Bound states of a network with four attractive vertices and three leads

The wires are AB, AD, BC, CF, EF of length 1; BE of length 2. Half-infinite leads start at C, D and F. A continuous ψ has the energy ∫ψ′² + Σαψ(vertex)², with α = −2 at A, D and F; α = −1 at E; α = 0 at B and C. Count the levels λ = −κ² below the continuum, and bound them.

Bounds on λ and κ are rounded outwards (lower ones down, upper ones up), and for the supersolution κ coth κℓ is rounded down and κ/sinh κℓ up. Percentages and factors come from the printed bounds, and are rounded up.

For given vertex values, named after the vertices, the least energy is approached with ψ linear on the wires and nearly constant on the leads:

5B²/2 + 2C² − D² + E²/2 − 2AB − 2AD − 2BC − BE − 2CF − 2EF
= −(D + A)² + (A − B)² + (3/2)(B − 2C/3 − E/3)² + (4/3)(C − E/4 − 3F/4)² + (1/4)(E − 5F)² − 7F².

With two negative squares, there are exactly two negative levels.

Cutting every wire at its midpoint lowers all levels, and forcing ψ = 0 at a vertex's neighbours raises the lowest. Either way, each attractive vertex is left at the centre of a star, whose κ solves one equation.

vertex | cut star | pinned star
A | κ[2 tanh(κ/2)] = 2, κ ≤ 1.544 | unbound: Σ1/ℓ = 2 ≥ 2
D | κ[1 + tanh(κ/2)] = 2, κ ≤ 1.279 | κ[1 + coth(κ)] = 2, κ ≥ 0.796
E | κ[tanh(κ/2) + tanh(κ)] = 1, κ ≤ 0.888 | unbound: Σ1/ℓ = 3/2 ≥ 1
F | κ[1 + 2 tanh(κ/2)] = 2, κ ≤ 1.028 | unbound: Σ1/ℓ = 2 ≥ 2

So −2.39 ≤ λ₁ ≤ −0.633.

For given vertex values, the least energy plus κ²∫ψ² is a quadratic form. Its matrix Q has the diagonal α + κ×(leads) + Σκ coth κℓ and the off-diagonals −κ/sinh κℓ. At κ = 1.27, (κ coth κℓ, κ/sinh κℓ) is (1.487, 0.775) for ℓ = 1; (1.285, 0.202) for ℓ = 2. Rounded down and applied to (20, 4, 1, 21, 1, 1), Q gives

A: 0.974×20 − 0.775×(4 + 21) = 0.105
B: 4.259×4 − 0.775×(20 + 1) − 0.202×1 = 0.559
C: 4.244×1 − 0.775×(4 + 1) = 0.369
D: 0.757×21 − 0.775×20 = 0.397
E: 1.772×1 − 0.202×4 − 0.775×1 = 0.189
F: 2.244×1 − 0.775×(1 + 1) = 0.694

Such a positive vector with no negative row (a supersolution) makes Q positive semidefinite, so λ₁ ≥ −1.6129. In general Q has one negative pivot for each level below −κ². Take the pivots from A to F.

At κ = 1.262 they are 0.964, 3.62, 4.06, 0.0050, 1.48, 1.31, and at 1.261 the negative one is F's −1.6, so −1.5927 ≤ λ₁ ≤ −1.5901.
At κ = 0.776 they are 0.386, 1.11, 2.42, −7.49, 1.00, 0.0039, and at 0.775 the negative ones are D's −7.6 and F's −0.00028, so −0.6022 ≤ λ₂ ≤ −0.6006.

Against those upper bounds, κ² of the deepest cut stars overstates the binding energies by at most 50% and a factor of 2.8, and the supersolution, with κ set just above the numerical ground state's, overstates the first by at most 1.5%.

With R the inverse of the zero-energy form's matrix, changing one α by −1/Rᵥᵥ makes that form singular, and a level passes through zero.

vertex | α | Rᵥᵥ | the count becomes
A | −2 | 12/7 | 3 for α < −31/12 ≈ −2.58
B | 0 | 5/7 | 3 for α < −7/5
C | 0 | 3/7 | 3 for α < −7/3
D | −2 | 5/7 | 3 for α < −17/5
E | −1 | 3/7 | 3 for α < −10/3
F | −2 | −1/7 | 1 for α ≥ 5